Quenched free energy of a disordered gas of trimers on a chain

Rods cover three consecutive sites of an infinite chain without overlapping. A step adds a site, with weight u if a rod starts there or v if it is empty. Steps are independently of type A with u = 2, B with u = 6 or C with u = 1, equally likely, and v = 2 throughout. Bound γ = lim ⟨ln Z⟩/N = −βf per step.

Bounds are rounded outwards (lower ones down, upper ones up), and the gaps between them come from the printed numbers.

The state is how many further sites are already covered, 0, 1 or 2. From the old state (row) to the new (column), the transfer matrices are A = [2 0 2; 1 0 0; 0 1 0], B = [2 0 6; 1 0 0; 0 1 0] and C = [2 0 1; 1 0 0; 0 1 0].

By Jensen, averaging Z itself bounds γ from above: (1/3)A + (1/3)B + (1/3)C = [2 0 3; 1 0 0; 0 1 0] has the characteristic polynomial λ³ − 2λ² − 3 and top eigenvalue 2.4856, so γ ≤ 0.9106. Multiplying each type's matrix by some c > 0 only adds ⟨ln c⟩ to γ, but can improve this annealed bound (Morita). Annealing shifts the types' frequencies to 0.318, 0.380 and 0.302, and c = (13, 11, 14) counters that. It gives [76 0 106; 38 0 0; 0 38 0]/3, with eigenvalue 31.1687, and subtracting (1/3) ln 13 + (1/3) ln 11 + (1/3) ln 14 leaves γ ≤ 0.9055. Such weights on runs of 2 and 3 steps give 0.90536 and 0.905306. From below, ln Z is convex in the entries' logarithms, so each entry may be replaced by its geometric mean: [2 0 2.2894; 1 0 0; 0 1 0] has eigenvalue 2.3981, and γ ≥ 0.8746.

End the product of matrices with the column e = (4, 2, 1), which doesn't change γ. A step M after the k steps W multiplies Z by a weighted mean of the ratios of WMe's components to We's, whatever came earlier. So the mean logarithms of the least and greatest ratio bound γ.
k = 0: Ae = (10, 4, 2): 2 to 5/2; Be = (14, 4, 2): 2 to 7/2; Ce = (9, 4, 2): 2 to 9/4. So ln 2 ≤ γ ≤ (1/3) ln(5/2) + (1/3) ln(7/2) + (1/3) ln(9/4), or 0.693 ≤ γ ≤ 0.994.
k = 1: AAe = (24, 10, 4): 2 to 5/2; ABe = (32, 14, 4): 2 to 7/2; ACe = (22, 9, 4): 2 to 9/4; BAe = (32, 10, 4): 2 to 5/2; BBe = (40, 14, 4): 2 to 7/2; BCe = (30, 9, 4): 2 to 9/4; CAe = (22, 10, 4): 2 to 5/2; CBe = (30, 14, 4): 2 to 7/2; CCe = (20, 9, 4): 2 to 9/4. So 0.693 ≤ γ ≤ 0.994.
k = 2: AAAe = (56, 24, 10): 7/3 to 5/2; AABe = (72, 32, 14): 3 to 7/2; AACe = (52, 22, 9): 13/6 to 9/4; ABAe = (72, 32, 10): 9/4 to 5/2; ABBe = (88, 40, 14): 11/4 to 7/2; ABCe = (68, 30, 9): 17/8 to 9/4; ACAe = (52, 22, 10): 26/11 to 5/2; ACBe = (68, 30, 14): 34/11 to 7/2; ACCe = (48, 20, 9): 24/11 to 9/4; BAAe = (72, 24, 10): 9/4 to 5/2; BABe = (88, 32, 14): 11/4 to 7/2; BACe = (68, 22, 9): 17/8 to 9/4; BBAe = (88, 32, 10): 11/5 to 5/2; BBBe = (104, 40, 14): 13/5 to 7/2; BBCe = (84, 30, 9): 21/10 to 9/4; BCAe = (68, 22, 10): 34/15 to 5/2; BCBe = (84, 30, 14): 14/5 to 7/2; BCCe = (64, 20, 9): 32/15 to 9/4; CAAe = (52, 24, 10): 26/11 to 5/2; CABe = (68, 32, 14): 34/11 to 7/2; CACe = (48, 22, 9): 24/11 to 9/4; CBAe = (68, 32, 10): 34/15 to 5/2; CBBe = (84, 40, 14): 14/5 to 7/2; CBCe = (64, 30, 9): 32/15 to 9/4; CCAe = (48, 22, 10): 12/5 to 5/2; CCBe = (64, 30, 14): 16/5 to 7/2; CCCe = (44, 20, 9): 11/5 to 9/4. So 0.886 ≤ γ ≤ 0.994.

Gaps are relative to the plain annealed bound's excess over the last row's midpoint, 0.0053.
k | sequences | γ ≥ | γ ≤ | gap | time
2 | 27 | 0.886 | 0.994 | 2038% | <0.01 s
3 | 81 | 0.886 | 0.932 | 868% | <0.01 s
4 | 243 | 0.886 | 0.910 | 453% | <0.01 s
5 | 729 | 0.9023 | 0.9092 | 130% | <0.01 s
6 | 2,187 | 0.9043 | 0.9088 | 85% | 0.01 s
7 | 6,561 | 0.9043 | 0.9057 | 26% | 0.04 s
8 | 19,683 | 0.90475 | 0.90552 | 15% | 0.09 s
10 | 177,147 | 0.90524 | 0.90538 | 2.6% | 0.8 s

The periodic chain ABC = [10 12 4; 4 6 2; 2 0 1] grows at 0.9196 per step, above γ. Long pure stretches, with eigenvalues 2.3593, 2.7777 and 2.2056, give 0.8903, below γ.